Handy–Bessis bounds for the double well 0.1x¹⁰ + 10x⁶ − 0.25x⁴

A particle on the whole line has H = ½p² + V, with V = 0.1x¹⁰ + 10x⁶ − 0.25x⁴ and ħ = m = 1. V has local minima of −2.31×10⁻⁵ at x ≈ ±0.129; a local maximum of 0 at x = 0. Bound the lowest level, E₀.

Bounds, including derived ones, are rounded outwards (lower ones down, upper ones up). Widths come from the printed numbers.

The lowest state has no node, so μₜ = ∫xᵗψ dx are the moments of a positive measure. For a test function h, (H − E)h = R with
  R = −0.5h″ + (0.1x¹⁰ + 10x⁶ − 0.25x⁴ − E)h.
At E = E₀, ∫Rψ dx = 0. Taking h = xᵗ for even t gives
  0.1μₜ₊₁₀ + 10μₜ₊₆ − 0.25μₜ₊₄ − Eμₜ − 0.5t(t − 1)μₜ₋₂ = 0
With μ₀ = 1, in terms of E, μ₂, μ₄, μ₆ and μ₈,
  μ₁₀ = 10E + 2.5μ₄ − 100μ₆
  μ₁₂ = 10 + 10Eμ₂ + 2.5μ₆ − 100μ₈
  μ₁₄ = −1000E + 60μ₂ − 250μ₄ + 10Eμ₄ + 10000μ₆ + 2.5μ₈
  μ₁₆ = −1000 + 25E − 1000Eμ₂ + 156.25μ₄ − 500μ₆ + 10Eμ₆ + 10000μ₈
  μ₁₈ = 25 + 100000E − 6000μ₂ + 25Eμ₂ + 25000μ₄ − 1000Eμ₄ − 999713.75μ₆ − 500μ₈ + 10Eμ₈

Their Hankel matrix must be positive. For instance,
  μ₆μ₁₀ − μ₈² = 10Eμ₆ + 2.5μ₄μ₆ − 100μ₆² − μ₈² ≥ 0
  μ₈μ₁₂ − μ₁₀² = −100E² − 50Eμ₄ + 2000Eμ₆ + 10μ₈ + 10Eμ₂μ₈ − 6.25μ₄² + 500μ₄μ₆ − 10000μ₆² + 2.5μ₆μ₈ − 100μ₈² ≥ 0
Where that fails, some h has R > 0, which the integral above forbids at E₀. At E = 0.9,
  h = x⁴ − 3x² + 2.5
  h″ = 12x² − 6
  R = 0.1x¹⁴ − 0.3x¹² + 10.25x¹⁰ − 30.25x⁸ + 25.75x⁶ − 1.525x⁴ − 3.3x² + 0.75
R is positive, with minimum 0.097 at x ≈ ±0.554. As h > 0 too, the local energy E + R/h exceeds E, and E₀ > 0.9 (Barta).
At E = 1.5,
  h = x⁶ − 7x⁴ + 16x² − 11
  h″ = 30x⁴ − 84x² + 32
  R = 0.1x¹⁶ − 0.7x¹⁴ + 11.6x¹² − 71.35x¹⁰ + 161.75x⁸ − 115.5x⁶ − 1.75x⁴ + 18x² + 0.5
R is positive, with minimum 0.43 at x ≈ ±0.893. Here h changes sign at x ≈ ±1.12. Kept only where h < 0, so that hR < 0, the test function is a trial state of energy below E, so E₀ < 1.5.
The table has the best bounds found as more moments are used, each with an exactly checked h. Diagonalization guides the search for E. The interval's width is relative to the first excitation energy, E₁ − E₀ ≈ 3.35.

moments up to | largest parity block | E₀ | width | seconds
x¹⁰ | 3 | ≥ −0.1 | — | 0.03
x¹² | 4 | ≥ −0.1 | — | 0.03
x¹⁴ | 4 | ≥ 0.99 | — | 0.03
x¹⁶ | 5 | [1.06, 1.44] | 0.11 | 0.04
x²⁰ | 6 | [1.156, 1.237] | 0.024 | 0.04
x²⁴ | 7 | [1.183, 1.2005] | 0.0052 | 0.05
x²⁸ | 8 | [1.1979, 1.2003] | 7.2×10⁻⁴ | 0.06
x³² | 9 | [1.19840, 1.19867] | 8.1×10⁻⁵ | 0.08
x⁴⁰ | 11 | [1.1985513, 1.198558] | 2.0×10⁻⁶ | 0.1

Any positive factor may multiply both the measure and the test function, which changes the recursion. With moments up to x¹⁶, and factors scaled to the diagonalized state's size:

factor | E₀ | width
exp(−0.7x²) | [1.13, 1.55] | 0.13
exp(−2x²) | [0.98, 1.27] | 0.087
exp(−4x²) | [1.14, 1.49] | 0.10
exp(−x⁴) | [0.94, 1.31] | 0.11
exp(−2x⁴) | ≤ 1.48 | —
exp(−6x⁴) | ≤ 2.0 | —

With the factor exp(−2x²),
  R = −0.5h″ + 4xh′ + (0.1x¹⁰ + 10x⁶ − 0.25x⁴ − 8x² + 2 − E)h
  0.1μₜ₊₁₀ + 10μₜ₊₆ − 0.25μₜ₊₄ − 8μₜ₊₂ + [2(2t + 1) − E]μₜ − 0.5t(t − 1)μₜ₋₂ = 0
At E = 1.17,
  h = x⁸ − 2.7x⁶ − 0.1x⁴ + 2.3x² + 2.84
  h′ = 8x⁷ − 16.2x⁵ − 0.4x³ + 4.6x
  h″ = 56x⁶ − 81x⁴ − 1.2x² + 4.6
  R = 0.1x¹⁸ − 0.27x¹⁶ + 9.99x¹⁴ − 27.02x¹² − 8.041x¹⁰ + 77.455x⁸ − 66.416x⁶ + 19.707x⁴ − 1.811x² + 0.0572
R is positive, with minimum 0.0059 at x ≈ ±0.256. Also h > 0, so E₀ > 1.17.
At E = 1.3,
  h = x⁶ + x⁴ − 1.8x² − 2.4
  h′ = 6x⁵ + 4x³ − 3.6x
  h″ = 30x⁴ + 12x² − 3.6
  R = 0.1x¹⁶ + 0.1x¹⁴ + 9.82x¹² + 9.51x¹⁰ − 26.25x⁸ − 6.85x⁶ + 16.7x⁴ − 2.46x² + 0.12
R is positive, with minimum 0.026 at x ≈ ±0.281. Here h changes sign at x ≈ ±1.20, so E₀ < 1.3.

moments up to | E₀ with this factor | width | seconds
x¹⁰ | ≥ −0.9 | — | 0.02
x¹² | [0.95, 2.6] | 0.49 | 0.03
x¹⁴ | [0.95, 1.40] | 0.13 | 0.03
x¹⁶ | [0.98, 1.27] | 0.087 | 0.04
x²⁰ | [1.188, 1.225] | 0.011 | 0.04
x²⁴ | [1.1959, 1.2000] | 0.0012 | 0.04
x²⁸ | [1.19838, 1.19877] | 1.2×10⁻⁴ | 0.07
x³² | [1.198538, 1.198584] | 1.4×10⁻⁵ | 0.08
x⁴⁰ | [1.19855216, 1.1985531] | 2.8×10⁻⁷ | 0.1

E₀ is concave in the coefficient of x¹⁰ in V, with slope ⟨x¹⁰⟩. The same method gives E₀ ≥ 1.1980071 at 0.07 and E₀ ≥ 1.1990947 at 0.13. The chords to E₀ ≤ 1.1985531 at 0.1 put ⟨x¹⁰⟩ in [0.01805, 0.01820], and diagonalization gives 0.01813.

Perturbation theory about the oscillator 8x², whose lowest state is exp(−2x²), multiplies that state by 1 + h₁ + h₂ + …, with
  h₁ = (3518625x² − 1862100x⁴ − 2068160x⁶ − 17280x⁸ − 12288x¹⁰)/4915200
Its partial sums, of the terms as rounded, compare with the best bounds on E₀ as follows.

order | energy term | sum | (sum − nearer bound)/(E₁ − E₀)
0 and 1 | 84157/65536 ≈ 1.2841 | 1.2841 | 0.026
2 | ≈ −0.1519 | 1.1322 | −0.020
3 | ≈ 0.4901 | 1.6223 | 0.13
4 | ≈ −4.6793 | −3.0570 | −1.3
5 | ≈ 72.9752 | 69.9182 | 21

Let E* be the lowest level for odd states. With test functions x exp(−2x²) h,
  R = −0.5h″ + (4x − x⁻¹)h′ + (0.1x¹⁰ + 10x⁶ − 0.25x⁴ − 8x² + 6 − E)h
  0.1μₜ₊₁₀ + 10μₜ₊₆ − 0.25μₜ₊₄ − 8μₜ₊₂ + [2(2t + 3) − E]μₜ − 0.5t(t + 1)μₜ₋₂ = 0
  μ₁₀ = −60 + 10E + 80μ₂ + 2.5μ₄ − 100μ₆
  μ₁₂ = 30 − 140μ₂ + 10Eμ₂ + 80μ₄ + 2.5μ₆ − 100μ₈
  μ₁₄ = 6000 − 1000E − 7900μ₂ − 470μ₄ + 10Eμ₄ + 10080μ₆ + 2.5μ₈
At E = 4.5,
  h = x⁸ − 2x⁶ − 0.7x⁴ + 1.33x² + 2.74
  h′ = 8x⁷ − 12x⁵ − 2.8x³ + 2.66x
  h″ = 56x⁶ − 60x⁴ − 8.4x² + 2.66
  R = 0.1x¹⁸ − 0.2x¹⁶ + 9.93x¹⁴ − 20.117x¹² − 14.226x¹⁰ + 62.975x⁸ − 54.3325x⁶ + 18.425x⁴ − 2.285x² + 0.12
R is positive, with minimum 0.028 at x ≈ ±0.314. Also h > 0, so E* > 4.5.
At E = 4.62,
  h = x¹⁰ − 6x⁸ + 9.4x⁶ + 3x⁴ − 5.2x² − 11.1
  h′ = 10x⁹ − 48x⁷ + 56.4x⁵ + 12x³ − 10.4x
  h″ = 90x⁸ − 336x⁶ + 282x⁴ + 36x² − 10.4
  R = 0.1x²⁰ − 0.6x¹⁸ + 10.94x¹⁶ − 59.95x¹⁴ + 86.98x¹² + 115.92x¹⁰ − 383.23x⁸ + 320.872x⁶ − 100.885x⁴ + 10.024x² + 0.282
R is positive, with minimum 0.099 at x ≈ ±0.538. Here h changes sign at x ≈ ±1.34, so E* < 4.62.
Moments up to x⁴⁰ put E* in [4.5520681, 4.5520708], and E* − E₀ in [3.35351500, 3.35351864].